The 5dδ level of FH⁹⁺ at R = 3 bohr

An electron in ℝ³ has H = −½Δ − 9/r_A − 1/r_B in atomic units, with A and B fixed 3 apart. In ξ = (r_A+r_B)/3 and η = (r_B−r_A)/3, 5dδ has axial angular momentum m = 2, 2 nodes in ξ and no node in η. We enclose the 5dδ eigenvalue E.

Bounds are rounded outwards (lower ones down, upper ones up). Gaps and percentages come from the printed numbers, unless stated otherwise.

At R = 0 the level is the 5d state of charge 10, at −2. At large R, 5dδ becomes A's n = 5 parabolic state with n₁ = 2, n₂ = 0, at −81/50.

With E = −(2/9)p², 2r_Ar_B(H−E) splits into
X = −∂(ξ²−1)∂ + 4/(ξ²−1) + p²(ξ²−1) − 30ξ on ξ > 1 and Y = −∂(1−η²)∂ + 4/(1−η²) + p²(1−η²) − 24η on |η| < 1.
Let α be X's third eigenvalue, and β Y's lowest. Both grow with p, and they cancel at the p of 5dδ. So any p and λ with α ≥ λ ≥ −β prove E ≥ −(2/9)p², and the reverse inequalities prove the reverse.

For a lower bound take p = 2.87 and λ = −1.7, and put ν = 30/2p = 1500/287 and x = 5.74(ξ−1). Expand in Laguerre functions, f = x e^(−x/2) Σ cₖLₖ⁽²⁾(x), whose squared norms go as the binomials C(k+2,2). X is the diagonal 11.48(k+3/2) − ν(ν−1) − 30, plus D†D with D = x d/dx + x/2 − 1213/287, minus 11.48/(x+11.48). D†D is a sum of squares that link neighbouring k. The last term is −1 plus more squares, since f²x/(x+11.48) is the minimum of (f−d)² + xd²/11.48 over a second series d with coefficients dₖ. Dropping the squares that reach k ≥ 4 can only lower X + 1.7. It leaves a diagonal tail ≥ 11.7 and this form, exact in the proof and rounded here:
−34.17c₀² − 68.07c₁² − 67.26c₂² + 2.704c₃² + (3.226c₀ + 3c₁)² + 3(2.226c₁ + 4c₂)² + 6(1.226c₂ + 5c₃)² + (c₀ − d₀)² + 3(c₁ − d₁)² + 6(c₂ − d₂)² + 10(c₃ − d₃)² + 0.2613(d₀ − d₁)² + 1.045(d₁ − d₂)² + 2.613(d₂ − d₃)².
Gaussian elimination, here and below on the exact form, gives the pivots 1.26 (d₀), −23.6 (c₀), 4.25 (d₁), −39.5 (c₁), 9.42 (d₂), 9.35 (c₂), 11.5 (d₃), 17.3 (c₃). Each negative one counts an eigenvalue under λ, and with 2 negative pivots, α ≥ −1.7.

On series Σ (2l+1)uₗPₗ⁽²⁾(η) of associated Legendre functions, Y − 1.7 has the form Σ C(l+2,4)[(2l+1)(l²+l−25.7)uₗ² + 24(l+3)(uₗ−uₗ₊₁)² + 8.2369(l+3)(l+4)(uₗ−uₗ₊₂)²/(2l+3)]. Dropping the squares that reach l ≥ 8 leaves a tail ≥ 46.3 and this symmetric 6×6 band matrix:
l | diagonal | to l+1 | to l+2 | pivot
2 | 56.80 | −120 | −35.30 | 56.8
3 | 552.7 | −720 | −192.2 | 299
4 | 3135 | −2520 | −629.0 | 1003
5 | 12684 | −6720 | −1597 | 3401
6 | 37302 | −15120 | – | 15052
7 | 73984 | – | – | 48825
With no negative pivot, β ≥ 1.7 and E ≥ −(2/9)(2.87)² ≥ −1.831.

For an upper bound keep every square, but set the coefficients with k ≥ 4 or l ≥ 8 to zero, which can only raise α and β. At p = 2.85, λ = −2 and ν = 100/19, X + 2 gives
−34.34c₀² − 68.81c₁² − 69.23c₂² − 1.377c₃² + (3.263c₀ + 3c₁)² + 3(2.263c₁ + 4c₂)² + 6(1.263c₂ + 5c₃)² + 10(0.2632c₃)² + (c₀ − d₀)² + 3(c₁ − d₁)² + 6(c₂ − d₂)² + 10(c₃ − d₃)² + 0.2632(d₀ − d₁)² + 1.053(d₁ − d₂)² + 2.632(d₂ − d₃)² + 5.263d₃²,
with pivots 1.26 (d₀), −23.5 (c₀), 4.26 (d₁), −39.6 (c₁), 9.44 (d₂), 8.46 (c₂), 16.8 (d₃), −10.5 (c₃), so α < −2. Y − 2 gives Σ C(l+2,4)[(2l+1)(l²+l−26)uₗ² + 24(l+3)(uₗ−uₗ₊₁)² + 8.1225(l+3)(l+4)(uₗ−uₗ₊₂)²/(2l+3)], which is about −24230 at (u₂, u₃, u₄, u₅, u₆, u₇) = (100, 43, 15, 4, 1, 0). So β < 2 and E < −1.805.

Keeping N Laguerre and L Legendre terms, and tuning p, gives these bounds on E. The spreads are the distances between the two bounds on α, and on β, at the true p.
N | L | α spread | β spread | lower | upper | gap/(−E) | time
0 | 0 | – | – | −3.87 | none | – | 5 ms
4 | 2 | 0.005 | 19 | −2.73 | −1.64 | 60% | 8 ms
4 | 4 | 0.005 | 3 | −1.97 | −1.80 | 9.4% | 7 ms
4 | 6 | 0.005 | 0.04 | −1.8189 | −1.8168 | 0.12% | 7 ms
5 | 8 | 5×10⁻⁵ | 0.0001 | −1.8170434 | −1.8170343 | 0.00050% | 7 ms
6 | 10 | 2×10⁻⁶ | 2×10⁻⁷ | −1.817035731 | −1.817035651 | 4.4×10⁻⁶% | 8 ms
The first row, with no squares, solves 14p + 15/p − 225/p² = 49. With long cuts but one whole group of squares omitted, the bound is −2.44 without 24(1−η) (34% too low), −2.29 without D†D (26% too low), −2.08 without p²(1−η²) (14% too low) and −1.831 without the differences of the dₖ (0.77% too low).

Uncertified, the eigenfunctions of X and Y for 5dδ have ⟨ξ⟩ = 2.121, ⟨ξ²⟩ = 5.412, ⟨η⟩ = 0.633 and ⟨η²⟩ = 0.442. So ⟨1/r_A⟩ = (2/3)(2.121 + 0.633)/(5.412 − 0.442) = 0.369, ⟨1/r_B⟩ = (2/3)(2.121 − 0.633)/(5.412 − 0.442) = 0.200. Their unrounded values give ⟨−½Δ⟩ = 1.71 and, by the virial theorem, dE/dR = 0.037.

Stretching FH⁹⁺ in 5dδ, cuts that reach a gap of 0.01% before rounding give:
R | p | N | L | E
1.5 | 1.5 | 5 | 6 | [−1.8923, −1.8922]
3 | 2.9 | 5 | 7 | [−1.8172, −1.8170]
5 | 4.7 | 5 | 9 | [−1.7632, −1.7630]
8 | 7.4 | 4 | 11 | [−1.7211, −1.7208]
12 | 11 | 4 | 13 | [−1.6924, −1.6921]
25 | 23 | 4 | 19 | [−1.6575, −1.6573]